Weighted clusters for the spin-1/2 Heisenberg model on the J₁–J₂ pyrochlore lattice, J = (1, 0.8)

Spins 1/2 sit on the infinite J₁–J₂ pyrochlore lattice. Its 3D cell has four sites (A1 to A4), and A2(0,0,1) is A2 shifted by (0,0,1) cells. Each cell's 36 bonds form two symmetry classes:
class 1, J₁ = 1: A1–A2, A1–A2(0,0,1), A1–A3, A1–A3(1,0,0), A1–A4, A1–A4(0,1,0), A2–A3(1,0,0), A2–A3(0,0,−1), A2–A4(0,1,0), A2–A4(0,0,−1), A3–A4, A3–A4(−1,1,0) (first neighbours, making a connected net)
class 2, J₂ = 0.8: A1–A2(−1,0,0), A1–A2(0,−1,0), A1–A2(1,0,1), A1–A2(0,1,1), A1–A3(0,1,0), A1–A3(0,0,−1), A1–A3(1,−1,0), A1–A3(1,0,1), A1–A4(1,0,0), A1–A4(0,0,−1), A1–A4(−1,1,0), A1–A4(0,1,1), A2–A3, A2–A3(0,1,0), A2–A3(1,0,−1), A2–A3(1,−1,−1), A2–A4, A2–A4(1,0,0), A2–A4(0,1,−1), A2–A4(−1,1,−1), A3–A4(−1,0,0), A3–A4(0,1,0), A3–A4(−1,0,−1), A3–A4(0,1,1) (second neighbours, making a connected net)
H = Σ J Sᵢ·Sⱼ counts each bond once, with ħ = 1. Bound the ground-state energy per site, e.

Bounds are rounded outwards (lower ones down, upper ones up). Unless stated otherwise, gaps and percentages come from the printed numbers.

Let c₁, c₂ be the means of ⟨S·S⟩ over each class. Then e = 3c₁ + 4.8 c₂. Adding angular momenta shows 3c₂ ≥ −3/4 on a triangle (A1, A2(−1,0,0), A3(0,0,−1)) and 12c₁ + 6c₂ ≥ −3 on a complete multipartite graph of 1 + 2 + 2 + 2 sites (A1, A2, A2(0,0,1), A3, A3(1,0,0), A4, A4(0,1,0)). Multiplying by 1.1 and 0.25 and summing gives e ≥ −1.5750.

Any state bounds e from above. These repeat a unit along the given cell vectors, perhaps with commuting or disjoint gates on top, so that interval arithmetic can evaluate them on the infinite lattice.
optimized unit | repeated by | e ≤
16 unentangled spins | (2,−2,2) (1,0,0) (0,1,1) | −0.6692
16 spins with 144 commuting gates exp(−iθSᶻSᶻ), one a bond, in local axes | (2,−2,2) (1,0,0) (0,1,1) | −0.7972
one 16-site cluster | (1,1,1) (1,0,2) (1,−1,−1) | −0.7396
one 16-site cluster joined by four 4-site gates | (1,0,2) (1,0,0) (1,−2,0) | −0.7702

For Anderson's cluster bound, spread one cell's total couplings, 12 for c₁ and 19.2 for c₂, over the matching terms in a cluster, to make an operator W. Averaged over its symmetry copies, ⟨W⟩ = 4e in the ground state, so e ≥ λ/4 for its lowest eigenvalue λ. The weights can be tuned, and other terms added with weights that cancel over equivalent places, since neither changes that average. These are six of 50 clusters tried with tuned weights, each the best trade-off of bound and simplicity in its size range, except V, picked as a weaker contrast:
I, a triangle with two of its 33 neighbours: A1, A2, A4, A3, A3(1,0,0)
II, a triangle with five of its 33 neighbours: A1, A2, A4, A1(0,−1,−1), A2(0,−1,0), A4(0,0,−1), A3, A3(1,0,0)
III, A1 with ten of its 18 neighbours: A1, A2, A3, A4, A2(0,0,1), A3(1,0,0), A4(0,1,0), A3(0,0,−1), A4(0,0,−1), A2(−1,0,0), A2(0,−1,0)
IV, a triangle with ten of its 33 neighbours: A1, A2, A4, A3, A3(1,0,0), A2(0,0,1), A4(0,1,0), A2(0,−1,0), A4(0,0,−1), A3(0,0,−1), A3(1,−1,0), A2(−1,0,0), A4(1,0,0)
V, A1 with six of its 18 neighbours and six further sites: A1, A2, A3, A4, A2(0,0,1), A3(1,0,0), A4(0,1,0), A1(1,0,0), A1(−1,0,0), A1(0,1,0), A1(0,−1,0), A1(0,0,1), A1(0,0,−1)
VI, a class-2 square with twelve of its 48 neighbours: A1, A2(−1,0,0), A3(0,−1,−1), A4(0,0,−1), A4, A2(0,−1,0), A3(0,0,−1), A1(−1,0,−1), A2, A3, A1(0,−1,−1), A4(−1,0,−1), A1(0,−1,0), A2(−1,0,−1), A3(1,−1,0), A4(−1,1,−1)

The table has certified lower bounds on e, with the number of free weights in brackets. The gap is from a row's best bound to the best trial state's energy, relative to that energy's magnitude, 0.7972.
cluster | sites | bonds by class | equal weights | tuned weights | added pair terms | added four-site terms | gap | seconds
I | 5 | 6+3 | −2.4349 | −1.8169 (3) | none free | −1.8082 (4) | 127% | <0.1
II | 8 | 10+10 | −1.7884 | −1.4467 (9) | −1.4388 (11) | −1.4036 (59) | 76% | 0.3
III | 11 | 17+16 | −1.5815 | −1.2745 (17) | −1.2560 (25) | not run | 58% | 1
IV | 13 | 20+21 | −1.5060 | −1.1578 (20) | −1.1520 (34) | not run | 45% | 3
V | 13 | 18+18 | −1.8529 | −1.4395 (3) | −1.4080 (4) | −1.3960 (14) | 75% | 1
VI | 16 | 28+32 | −1.3939 | −1.1806 (8) | −1.1778 (12) | not run | 48% | 19
On IV, tuned weights close 49% of the gap from −1.5060 and added pair terms 0.82%. The 11 sites of III beat the 13 of V by 0.14.

Number the sites of VI from 1 to 16. Each row's terms share its weight evenly.
for | terms | equal weight | mean in a ground state of that W | tuned weight
c₁ | 1–5, 2–8, 3–6, 4–7, 5–10, 6–11, 7–9, 8–12 | 24/7 | 0.027 | 4.25
c₁ | 1–9, 2–10, 3–12, 4–11 | 12/7 | −0.076 | 1.67
c₁ | 1–10, 2–12, 3–11, 4–9 | 12/7 | −0.235 | 1.92
c₁ | 5–6, 7–8 | 6/7 | −0.219 | 1.34
c₁ | 5–13, 5–15, 6–13, 6–15, 7–14, 7–16, 8–14, 8–16 | 24/7 | −0.034 | 2.77
c₁ | 13–15, 14–16 | 6/7 | −0.257 | 0.05
c₂ | 1–2, 1–4, 2–3, 3–4, 9–10, 9–11, 10–12, 11–12 | 4.8 | −0.043 | 5.56
c₂ | 1–6, 2–7, 3–5, 4–8, 5–11, 6–10, 7–12, 8–9 | 4.8 | −0.067 | 6.4
c₂ | 1–7, 2–5, 3–8, 4–6, 5–9, 6–12, 7–11, 8–10 | 4.8 | −0.424 | 5.22
c₂ | 1–15, 2–16, 3–13, 4–14, 9–16, 10–13, 11–15, 12–14 | 4.8 | −0.427 | 2.02
Equal weights let c₂ be −0.427 on 1–15 but −0.043 on the equivalent 1–2. Tuning gives these two terms the weights 0.25 and 0.70, and both means become −0.192 in a mixture of the tuned W's lowest states. For total Sᶻ = 0, 1, 2, 3, 4, W's lowest levels are −4.7230, −4.7230, −4.7230, −4.0490, −3.0785, and no other sector goes below the least of them. With these rounded weights, interval Cholesky factorization proves W ≥ −4.7230, so e ≥ −1.1808. The table's −1.1806 comes from a separate certificate, with the weights tuned to seven decimals.

That optimum still tells apart operators that the lattice makes equivalent. Added terms equalize the sets (a) and (b) in turn.
set | added terms | mean just before its turn | weight
(a) | S·S on 1–8, 2–6, 3–7, 4–5, 5–12, 6–9, 7–10, 8–11 | 0.135 | −1.02
(a) | S·S on 1–11, 2–9, 3–10, 4–12 | 0.154 | 1.02
(b) | S·S on 1–3, 2–4, 9–12, 10–11 | 0.030 | −0.13
(b) | S·S on 1–12, 2–11, 3–9, 4–10 | 0.044 | 0.36
(b) | S·S on 1–16, 2–13, 3–14, 4–15, 9–15, 10–16, 11–14, 12–13 | 0.056 | 0.11
(b) | S·S on 5–7, 5–8, 6–7, 6–8 | 0.032 | −0.34
The ten earlier weights are now 4.52, 1.6, 1.49, 1.41, 2.93, 0.05, 5, 6.54, 5.6, 2.06. With this rounding, W ≥ −4.7120, so e ≥ −1.1780, a gain of 0.0028. With unrounded weights, the two steps bring 65% and 35% of the gain. The table's −1.1778 comes from a separate certificate, with the weights tuned to seven decimals.

The best lower bound is the table's entry for IV with added pair terms, whose certificate isn't printed. So −1.1520 ≤ e ≤ −0.7972, which is 0.1280 to 0.4828 below the unentangled state's −0.6692.
uncertified mean | optimum of cluster IV | best trial state | difference × coefficient in e
c₁ | −0.0740 | −0.0529 | 0.0633
c₂ | −0.1938 | −0.1330 | 0.2918
The last column adds up to 0.3551, which differs from cluster IV's gap of 0.3548 owing to rounding.

Retuning cluster IV, without added terms, at other values of J₂ gives these bounds, beside its uncertified means:
J₂ | e ≥ | c₁ | c₂
0.2 | −0.5987 | −0.17 | −0.07
0.4 | −0.7321 | −0.13 | −0.14
0.6 | −0.9309 | −0.09 | −0.18
1 | −1.3968 | −0.06 | −0.20
1.2 | −1.6424 | −0.05 | −0.21
1.6 | −2.1441 | −0.04 | −0.21
Used as a trial state at another J₂, the original ground state has energy e + (6c₂)(J₂ − 0.8), which can't be below that row's bound. Since e ≤ −0.7972, J₂ = 1.6 gives c₂ ≥ (−2.1441 + 0.7972)/4.8 ≥ −0.281 and J₂ = 0.2 gives c₂ ≤ (−0.5987 + 0.7972)/(−3.6) ≤ −0.055.